Sum-rule bounds on the Van Vleck susceptibility of HSiN

HSiN is linear, in the order H–Si–N along z. It has Si–H = 1.49 Å and Si–N = 1.57 Å. Ĥ is the Coulomb Hamiltonian of 8 electrons (14 more are frozen) in 8 orbitals: 6σ² 7σ² 2π⁴ of Hartree–Fock (RHF) in aug-cc-pVDZ, and the 4 virtual combinations spanning their coupled response to a magnetic field along x. Its rounded integrals define a finite-basis problem, not the continuum one. Energies are in Eh, with totals counted from E(RHF) = −343.805 Eh. The Fock levels are 6σ −0.681 (50% on Si), 7σ −0.454 (74% on N), 2π −0.371 (63% on N), v₁ 0.086, v₂ 0.322, v₃ 0.511 and v₄ 0.860. Percentages are uncertified weights of orbitals on atoms and, below, of vectors in excitations i → a of the RHF determinant (only the largest are listed).

ψ is the lowest of 480 ¹A₁ states (in C₂v). An excited state n, at ω above it, has strength s = |⟨n|L_x|ψ⟩|², with the electrons' angular momentum taken about the centre of nuclear charge. Bound ξ_xx = ½Σs/ω in atomic units, from the sums m_k = Σsωᵏ, which are expectation values in ψ, and a sharp floor under ω. Bounds are rounded outwards. Widths are taken from the printed bounds; other table entries, intermediate steps and diagnostics use unrounded values.

L_x takes ψ into 444 excited ¹B₂ states, as 35% 7σ → v₁, 17% 2π → v₄ and 17% 6σ → v₃. The lowest (87% 7σ → v₁) has ω ≥ Δ = 0.229. Both ψ and Δ come from an untimed diagonalization, and are then verified. The sums are m₀ = 8.98472, m₁ = 5.13167, m₂ = 3.80949 and m₃ = 3.29632. Putting every ω at Δ gives Unsöld's ξ_xx ≤ ½m₀/Δ = 4.4924/0.229 ≈ 19.7. The mean is a₁ = m₁/m₀ = 0.57115, so by convexity ξ_xx ≥ 4.4924/0.57115 ≈ 7.86. With the variance b₁² = m₂/m₀ − a₁² ≈ 0.09778, the worst case is a 2×2 matrix with elements a₁, b₁ and a* that has one level at Δ. That needs a* = 0.229 + 0.09778/(0.57115 − 0.229) ≈ 0.5148, so ξ_xx ≤ 4.4924/(0.57115 − 0.09778/0.5148) ≈ 11.79. From m₃ the true element is a₂ ≈ 0.7043, and 4.4924/(0.57115 − 0.09778/0.7043) ≈ 10.39 is a lower bound again. In general the sums through m_2k fix k Lanczos steps, and ξ_xx = ½m₀/(a₁ − b₁²/(a₂ − b₂²/…)). As the derivatives of 1/ω alternate in sign, this is too low when cut off after a_k (Gauss), and too high when closed by the a* that puts a pole at Δ (Radau):
k | a_k | b_k | a* | ξ_xx ≥ | ≤ | width/middle
1 | 0.5712 | 0.3127 | 0.5148 | 7.86 | 11.79 | 40%
2 | 0.7043 | 0.2900 | 0.6727 | 10.39 | 11.17 | 7.2%
3 | 1.210 | 0.6633 | 1.047 | 10.76 | 11.03 | 2.5%
4 | 1.423 | 0.6981 | 1.526 | 10.926 | 11.001 | 0.68%
5 | 1.972 | 0.7545 | 1.504 | 10.978 | 10.996 | 0.16%
6 | 2.362 | 1.100 | 1.639 | 10.9882 | 10.9942 | 0.055%
7 | 2.622 | 1.059 | 1.370 | 10.9912 | 10.9933 | 0.019%

The 7 steps take 2 ms. At k = 2, Gauss puts the rounded strengths 5.428 at 0.318 and 3.557 at 0.957, and Radau 3.317 at 0.229, 3.908 at 0.627 and 1.760 at 1.092. The uncertified spectrum's main lines are 2.85 at 0.230 (87% 7σ → v₁), 0.757 at 0.402 (93% 2π → v₂) and 1.42 at 0.461 (45% 6σ → v₁). Radau's pole at Δ gives 65% of its bound, and the real level 56% of ξ_xx. The upper side has 22% of the unrounded slack.

For comparison, coupled Hartree–Fock with all electrons and all of aug-cc-pVDZ gives ξ_xx = 13.4 (uncertified).